The equation of state of the two-orbital Kanamori model on the honeycomb lattice

Spin-½ electrons move on an infinite two-dimensional lattice with sites A and B in each cell. Each site i also has a second orbital, labelled i′. Each cell's bonds, with the far end's cell offset in brackets, are A–B, B–A(1,0), B–A(0,1). Each site has three bonds.

  H = Σ_bonds [−t T_ij − t′ T_i′j′] + Σ_sites [U d_i + U₂ d_i′ + U′ n_i n_i′ − J_H(2 S_i·S_i′ + (1/2) n_i n_i′ − P_ii′)],

with T_ij = Σ_σ (c†_iσ c_jσ + h.c.), n_i = n_i↑ + n_i↓, d_i = n_i↑ n_i↓, S_i the spin at i and P_ij = c†_i↑ c†_i↓ c_j↓ c_j↑ + h.c. Here t = 1, t′ = 1, U = 4, U₂ = 4, U′ = 3.2 and J_H = 0.4. Let e(n) be the ground-state energy per site at n electrons per site. What do bounds on it prove about the chemical potential, the charge gap at n = 2 and phase separation?

Bounds are rounded outwards (lower ones down, upper ones up), and the lines' intercepts down; a tiny safety margin can shift even round values. Percentages come from the printed numbers.

Lower bounds come from Anderson's argument. In a symmetry-averaged state equivalent terms have equal means, so one cell of H − μ Σ (n_i + n_i′) has the same mean as any cluster operator h with the same total coefficient for each type of term. That mean is at least the lowest level of h over all particle numbers. All sites are equivalent. The coefficients are optimized on the sites A00 B00, and then on A00 B00 A01 A10, there with T_ij and S_i·S_j allowed on further pairs, in 9 s a point. Sites are named by position, so B10 is site B of cell (1,0). Upper bounds are from mean-field states or strips in matrix-product states of bond dimension up to 64. The gap between the two is given relative to the energy that the upper bound gains over uncorrelated sites, filled at random so as to minimize just the on-site terms.

At n = 2, with sites numbered from 1 as listed, the coefficients on two sites, at μ = 1.61, round to
  h = −3 T_12 − 3 T_1′2′ + 0.8(P_11′ + P_22′)/2 − 1.6(S_1·S_1′ + S_2·S_2′)/2 + 8(d_1 + d_2)/2 + 8(d_1′ + d_2′)/2 + 6(n_1 n_1′ + n_2 n_2′)/2 − 3.22(n_1 + n_2)/2 − 3.22(n_1′ + n_2′)/2.
With 0, 1, 2, … electrons the lowest levels are about 0.00, −4.61, −7.98, −9.384, −9.396, −2.60, 5.58, 15.73, 27.12. The proved minimum gives e ≥ [−9.3958 + 1.61 × 4]/2 ≥ −1.478.

The table's other lower bounds, including all those on 4 sites, come from separate certificates that are not shown. Unless stated otherwise, what follows uses the better lower bound in each row. Each certificate holds at every density, as a line of slope μ below e(n).
n | lower bound, 2 sites | lower bound, 4 sites | upper bound | uncorrelated sites | gap | the better bound's line
1/2 | −1.501 | −1.364 | −0.971 | 0 | 40% | −0.48 − 1.768n
1 | −2.381 | −2.021 | −0.939 | 0 | 115% | −2.021
3/2 | −2.277 | −1.095 | −0.034 | 1.400 | 74% | −5.252 + 2.771n
2 | −1.478 | 0.856 | 1.555 | 2.800 | 56% | −9.2 + 5.028n
5/2 | 2.723 | 3.905 | 4.962 | 6.400 | 74% | −13.648 + 7.021n
3 | 7.619 | 7.979 | 9.061 | 10.000 | 115% | −19.429 + 9.136n
7/2 | 13.499 | 13.636 | 14.029 | 15.000 | 40% | −28.231 + 11.962n
Exactly, e(0) = 0 and e(4) = 20.

Since e is convex, its slopes on either side of n lie between those of any chords to a lower and a higher density. The best chords give:
  n = 1/2: μ ≥ (−1.364 − 0)/0.5 ≥ −2.73 and μ ≤ (−0.939 + 1.364)/0.5 ≤ 0.85
  n = 1: μ ≥ (−2.021 − 0) ≥ −2.03 and μ ≤ (1.555 + 2.021) ≤ 3.58
  n = 3/2: μ ≥ (−1.095 + 0.971) ≥ −0.13 and μ ≤ (1.555 + 1.095)/0.5 ≤ 5.30
  n = 2: μ ≥ (0.856 + 0.939) ≥ 1.79 and μ ≤ (9.061 − 0.856) ≤ 8.21
  n = 5/2: μ ≥ (3.905 − 1.555)/0.5 ≥ 4.70 and μ ≤ (14.029 − 3.905) ≤ 10.13
  n = 3: μ ≥ (7.979 − 1.555) ≥ 6.42 and μ ≤ (20 − 7.979) ≤ 12.03
  n = 7/2: μ ≥ (13.636 − 9.061)/0.5 ≥ 9.15 and μ ≤ (20 − 13.636)/0.5 ≤ 12.73
The charge gap at n = 2, the jump of the slope, is at most 8.21 − 1.79 = 6.42. Chords cannot show that it is positive.

If two densities coexist, e is linear between them. That rules out these pairs, and any that enclose them:
  0 and 3/2: mixed with weights 2/3 and 1/3, they have energy at least −0.365, but e(1/2) ≤ −0.971;
  1/2 and 2: mixed with weights 2/3 and 1/3, they have energy at least −0.624, but e(1) ≤ −0.939;
  1 and 5/2: mixed with weights 1/3 and 2/3, they have energy at least 1.929, but e(2) ≤ 1.555;
  3/2 and 3: mixed with weights 2/3 and 1/3, they have energy at least 1.929, but e(2) ≤ 1.555;
  2 and 7/2: mixed with weights 1/3 and 2/3, they have energy at least 9.376, but e(3) ≤ 9.061;
  5/2 and 4: mixed with weights 1/3 and 2/3, they have energy at least 14.635, but e(7/2) ≤ 14.029.

At a given μ the density minimizes e − μn. A line a + sn and a trial value Φ of e − μn then require a + (s − μ)n ≤ Φ.
  At μ = 1 the state with n = 1 reaches −1.939, so n ≥ (−1.939 + 0.480)/(−1.768 − 1) ≥ 0.52 and n ≤ (−1.939 + 9.200)/(5.028 − 1) ≤ 1.81.
  At μ = 3.5 the state with n = 2 reaches −5.445, so n ≥ (−5.445 + 2.021)/(0 − 3.5) ≥ 0.97 and n ≤ (−5.445 + 13.648)/(7.021 − 3.5) ≤ 2.33.
  At μ = 6.5 the state with n = 2 reaches −11.445, so n ≥ (−11.445 + 5.252)/(2.771 − 6.5) ≥ 1.66 and n ≤ (−11.445 + 19.429)/(9.136 − 6.5) ≤ 3.03.
  At μ = 9 the state with n = 3 reaches −17.939, so n ≥ (−17.939 + 9.200)/(5.028 − 9) ≥ 2.20 and n ≤ (−17.939 + 28.231)/(11.962 − 9) ≤ 3.48.